The order of the levels of a one-electron model of Md⁵⁺

In the continuum in three dimensions, H = −½∇² + V(r) in atomic units, with V(r) = −(6 + 95/(1 + 4.9(e^(1.4r) − 1)))/r. The parameters are round model values. A level's label starts with its number of radial nodes plus ℓ + 1. In what order do the bound levels come, as 96 spin-½ particles fill them, and how short a proof does each step have?

Bounds are rounded outwards (lower ones down, upper ones up), and each staircase's heights away from the curve that it bounds, sometimes with an extra margin. Gaps between levels come from the printed numbers.

At a fixed energy ε, w = √r times the radial function obeys w″ = Qw in the variable ln r, with Q = (ℓ + ½)² + 2r²(V − ε). By Sturm's theorem its zeros count the sector's levels below ε, and raising Q can only remove zeros. So a staircase above Q can prove that one level is below ε, and a staircase below Q that the next is above. The table lists consecutive levels from a validated integration, leaving out the deepest, with the running number of states. It then gives the gap to the next level, between the middles of their intervals and relative to the lower one's binding energy, a separating ε, and the fewest steps found for the two staircases, with at most 60 each and round radii.

level | E between | states | gap | ε | steps
4f | −29.10 and −29.09 | 60 | 41% | −26 | 21 + 22
5s | −17.31 and −17.30 | 62 | 13% | – | none found
5p | −14.99 and −14.98 | 68 | 28% | −13 | 58 + 29
5d | −10.76 and −10.75 | 78 | 49% | −8 | 21 + 10
5f | −5.517 and −5.516 | 92 | 5.6% | – | none found
6s | −5.206 and −5.205 | 94 | 16% | – | none found
6p | −4.355 and −4.354 | 100 | 33% | −3.4 | 32 + 37
6d | −2.930 and −2.929 | 110 | 32% | −2.5 | 37 + 38
7s | −2.001 and −2.000 | 112 | 14% | – | none found
7p | −1.718 and −1.717 | 118 | – | – | –
In this model the 96 particles leave four places free in 6p.

Two of these pairs of staircases are written out below. On a step of height ±k², let a be k times its length in ln r. Then y = w′/w becomes k(y + k tanh a)/(k + y tanh a) for +k², and k(y − k tan a)/(k + y tan a) for −k². A finite first step starts w at y = k, and the last step adds a zero if it's entered with y < −k. A wall is an infinitely high step, which starts w at zero or ends the count. Each row gives the radius where a step ends, its height (proved in interval arithmetic), a, the new y and the zeros so far. The proof itself uses unrounded a and y.

For 4f < −26, Q = 12.25 − 12r + 52r² − 1900r/(49e^(1.4r) − 39), and a staircase above Q must give at least one zero:
r | height | a | y | zeros
0.05 | 12.26 | – | 3.501 | 0
0.073 | 4.78 | 0.8274 | 2.389 | 0
0.09 | 2.57 | 0.3356 | 1.962 | 0
0.105 | 1.28 | 0.1744 | 1.660 | 0
0.12 | 0.33 | 0.07671 | 1.395 | 0
0.135 | −0.46 | 0.07988 | 1.151 | 0
0.15 | −1.12 | 0.1115 | 0.9207 | 0
0.165 | −1.66 | 0.1228 | 0.7000 | 0
0.185 | −2.1 | 0.1658 | 0.4233 | 0
0.21 | −2.54 | 0.2020 | 0.09188 | 0
0.28 | −2.89 | 0.4891 | −0.7901 | 0
0.31 | −2.55 | 0.1625 | −1.145 | 0
0.34 | −2.02 | 0.1313 | −1.491 | 0
0.37 | −1.32 | 0.09715 | −1.835 | 0
0.41 | −0.16 | 0.04106 | −2.282 | 0
0.45 | 1.25 | 0.1041 | −2.747 | 0
0.5 | 3.34 | 0.1926 | −3.361 | 0
0.57 | 6.8 | 0.3417 | −4.345 | 0
0.68 | 13.45 | 0.6471 | −6.937 | 0
1 | 40.36 | 2.450 | 8.943 | 1
∞ | wall | – | – | 1

For 5s > −26, Q = 0.25 − 12r + 52r² − 1900r/(49e^(1.4r) − 39), and a staircase below Q must give at most four zeros:
r | height | a | y | zeros
0.00073 | 0.1 | – | 0.3162 | 0
0.0017 | −0.1 | 0.2673 | 0.1803 | 0
0.00225 | −0.2 | 0.1254 | 0.1179 | 0
0.0032 | −0.4 | 0.2228 | −0.02433 | 0
0.0042 | −0.6 | 0.2106 | −0.1912 | 0
0.0058 | −0.9 | 0.3062 | −0.5246 | 0
0.008 | −1.3 | 0.3667 | −1.169 | 0
0.012 | −2 | 0.5734 | −4.467 | 0
0.0265 | −4.3 | 1.643 | 0.7867 | 1
0.032 | −5.1 | 0.4259 | −0.2054 | 1
0.04 | −6.1 | 0.5511 | −1.816 | 1
0.049 | −7.2 | 0.5445 | −5.832 | 1
0.084 | −10.3 | 1.730 | 1.150 | 2
0.1 | −11.4 | 0.5887 | −0.8998 | 2
0.12 | −12.5 | 0.6446 | −4.399 | 2
0.41 | −15.1 | 4.774 | 3.025 | 4
0.48 | −12.2 | 0.5506 | 0.5750 | 4
0.54 | −9.6 | 0.3649 | −0.5684 | 4
0.6 | −6.8 | 0.2747 | −1.389 | 4
0.69 | −3.6 | 0.2652 | −2.376 | 4
0.82 | 2.1 | 0.2501 | −3.379 | 4
∞ | 11.8 | – | k ≈ 3.435 | 4

For 5d < −8, Q = 6.25 − 12r + 16r² − 1900r/(49e^(1.4r) − 39), and a staircase above Q must give at least three zeros:
r | height | a | y | zeros
0.0225 | 6.3 | – | 2.510 | 0
0.033 | 2.3 | 0.5808 | 1.770 | 0
0.044 | 0.8 | 0.2573 | 1.332 | 0
0.052 | −0.6 | 0.1294 | 1.006 | 0
0.061 | −1.5 | 0.1955 | 0.6566 | 0
0.071 | −2.4 | 0.2352 | 0.2591 | 0
0.081 | −3.4 | 0.2430 | −0.1913 | 0
0.094 | −4.3 | 0.3087 | −0.8783 | 0
0.11 | −5.3 | 0.3619 | −2.045 | 0
0.18 | −6.3 | 1.236 | 6.898 | 1
0.235 | −9.6 | 0.8261 | 1.035 | 1
0.56 | −11 | 2.880 | 2.099 | 2
0.65 | −9.7 | 0.4642 | 0.4034 | 2
0.72 | −8.4 | 0.2964 | −0.4622 | 2
0.79 | −7 | 0.2455 | −1.177 | 2
0.87 | −5.1 | 0.2178 | −1.895 | 2
0.97 | −2.4 | 0.1686 | −2.726 | 2
1.1 | 1.4 | 0.1488 | −3.867 | 2
1.3 | 8.4 | 0.4842 | −6.410 | 2
1.85 | 33.1 | 2.030 | 11.16 | 3
∞ | wall | – | – | 3

For 5f > −8, Q = 12.25 − 12r + 16r² − 1900r/(49e^(1.4r) − 39), and a staircase below Q must give at most one zero:
r | height | a | y | zeros
0.075 | 2.2 | – | 1.483 | 0
0.105 | −0.07 | 0.08902 | 0.9728 | 0
0.135 | −1.79 | 0.3362 | 0.4028 | 0
0.17 | −3.28 | 0.4175 | −0.3645 | 0
0.215 | −4.61 | 0.5042 | −1.709 | 0
0.58 | −6.26 | 2.483 | 0.1484 | 1
0.71 | −4.77 | 0.4417 | −0.8568 | 1
0.86 | −2.65 | 0.3120 | −1.664 | 1
1.1 | 0.62 | 0.1938 | −2.542 | 1
∞ | 7.38 | – | k ≈ 2.717 | 1